Weighted clusters for the transverse-field Ising antiferromagnet on the stacked Union Jack lattice, J = (0.3, 1, 0.4, 1), h = 1.2

Spins 1/2 with Pauli matrices X, Y, Z sit on the infinite stacked Union Jack lattice (identical layers directly above each other). Its 3D cell has two sites (A, B), and A(1,0,0) is A shifted by (1,0,0) cells. Each cell's eight bonds form four symmetry classes:
class 1, J₁ = 0.3: A–A(1,0,0), A–A(0,1,0) (in a layer, making sheets)
class 2, J₂ = 1: A–B, A–B(1,0,0), A–B(0,−1,0), A–B(1,−1,0) (in a layer, making sheets)
class 3, J₃ = 0.4: A–A(0,0,1) (between layers, making chains)
class 4, J₄ = 1: B–B(0,0,1) (between layers, making chains)
H = Σ J ZᵢZⱼ − h Σ Xᵢ counts each bond once, with h = 1.2. Bound the ground-state energy per site, e.

Bounds are rounded outwards (lower ones down, upper ones up). Gaps and percentages come from the printed numbers.

Let z₁, z₂, z₃, z₄ be the means of ⟨ZZ⟩ over each class and x(A), x(B) those of ⟨X⟩ over each letter's sites. Then e = 0.3 z₁ + 2z₂ + 0.2 z₃ + 0.5 z₄ − 0.6 x(A) − 0.6 x(B). A site's X term anticommutes with its half of its bonds, of norm 3 at an A site and 3 at a B site. Their squares add, so e ≥ −(1/2)√(1.2² + 3²) − (1/2)√(1.2² + 3²) ≥ −3.2311.

Any state bounds e from above. These repeat a unit along the given cell vectors, perhaps with commuting or disjoint gates on top, so that interval arithmetic can evaluate them on the infinite lattice.
optimized unit | repeated by | e ≤
four unentangled spins | (1,0,0) (0,1,0) (0,0,2) | −2.5588
four spins with 16 commuting gates exp(−iθSᶻSᶻ), one a bond, in local axes | (1,0,0) (0,1,0) (0,0,2) | −2.5594
one 16-site cluster | (1,1,0) (1,−1,2) (1,−1,−2) | −2.5592
one 16-site cluster joined by four 4-site gates | (2,0,0) (0,2,0) (0,0,2) | −2.5594

For Anderson's cluster bound, spread one cell's total couplings, 0.6 for z₁, 4 for z₂, 0.4 for z₃, 1 for z₄, −1.2 for x(A) and −1.2 for x(B), over the matching terms in a cluster, to make an operator W. Averaged over its symmetry copies, ⟨W⟩ = 2e in the ground state, so e ≥ λ/2 for its lowest eigenvalue λ. The weights can be tuned, and other terms added with weights that cancel over equivalent places, since neither changes that average. These are five of 32 clusters tried with tuned weights, each the best trade-off of bound and simplicity in its size range, except III, picked as a weaker contrast:
I, a square with two of its 20 neighbours: A, B, B(0,0,1), A(0,0,1), A(−1,0,0), A(−1,0,1)
II, a square with four of its 28 neighbours: A, A(1,0,0), A(1,0,1), A(0,0,1), B(1,0,0), B(1,−1,0), B(1,0,1), B(1,−1,1)
III, a square with four of its 20 neighbours: A, B, B(0,0,1), A(0,0,1), A(1,0,0), A(0,−1,0), A(1,0,1), A(0,−1,1)
IV, a class-4 bond with eight of its ten neighbours: B, B(0,0,1), A, A(−1,0,0), A(0,1,0), A(0,0,1), A(−1,1,0), A(−1,0,1), A(0,1,1), A(−1,1,1)
V, a class-4 bond with its ten neighbours: B, B(0,0,1), B(0,0,−1), B(0,0,2), A, A(−1,0,0), A(0,1,0), A(0,0,1), A(−1,1,0), A(−1,0,1), A(0,1,1), A(−1,1,1)

The table has certified lower bounds on e, with the number of free weights in brackets. The gap is from a row's best bound to the best trial state's energy, relative to that energy's magnitude, 2.5594.
cluster | sites | bonds by class | equal weights | tuned weights | added pair terms | added three-site terms | gap | seconds
I | 6 | 2+4+2+1 | −2.5634 | none free | none free | none free | 0.16% | <0.1
II | 8 | 2+8+2+2 | −2.5611 | none free | none free | none free | 0.066% | 0.1
III | 8 | 4+2+3+1 | −3.2041 | −3.1219 (2) | −3.1219 (4) | −3.1218 (11) | 22% | 0.3
IV | 10 | 8+8+4+1 | −2.5602 | none free | none free | none free | 0.031% | <0.1
V | 12 | 8+8+4+3 | −2.6312 | −2.5602 (2) | −2.5601 (7) | not run | 0.027% | 2
On V, tuned weights close 99% of the gap from −2.6312 and added pair terms 0.14%. The 6 sites of I beat the 8 of III by 0.5584.

Number the sites of I from 1 to 6. Equal weights put 0.3 for z₁ on 1–5, 4–6; 1 for z₂ on 1–2, 2–5, 3–4, 3–6; 0.2 for z₃ on 1–4, 5–6; 1 for z₄ on 2–3; −0.3 for x(A) on 1, 4, 5, 6; −0.6 for x(B) on 2, 3. Interval Cholesky factorization proves W ≥ −5.1267, so e ≥ −2.5634.

The best lower bound is the table's entry for V with added pair terms, whose certificate isn't printed. So −2.5601 ≤ e ≤ −2.5594. Diagonalizing 14 sites with periods (1,1,−2) (1,0,2) (1,−1,−1) gives an uncertified −1.7938, which the upper bound rules out for the infinite lattice.

Reusing cluster IV, without added terms, at other values of h gives these bounds, beside some of its uncertified means:
h | e ≥ | x(A) | x(B)
0.45 | −2.4226 | 0.12 | 0.08
0.7 | −2.4545 | 0.19 | 0.12
0.95 | −2.5004 | 0.26 | 0.16
1.45 | −2.6341 | 0.39 | 0.26
1.7 | −2.7224 | 0.46 | 0.31
2.2 | −2.9456 | 0.60 | 0.43
Used as a trial state at another h, the original ground state has energy e + (−0.5 x(A) − 0.5 x(B))(h − 1.2), which can't be below that row's bound. Since e ≤ −2.5594, h = 1.45 gives 0.5 x(A) + 0.5 x(B) ≤ (−2.6341 + 2.5594)/(−0.25) ≤ 0.299 and h = 0.95 gives 0.5 x(A) + 0.5 x(B) ≥ (−2.5004 + 2.5594)/0.25 ≥ 0.236.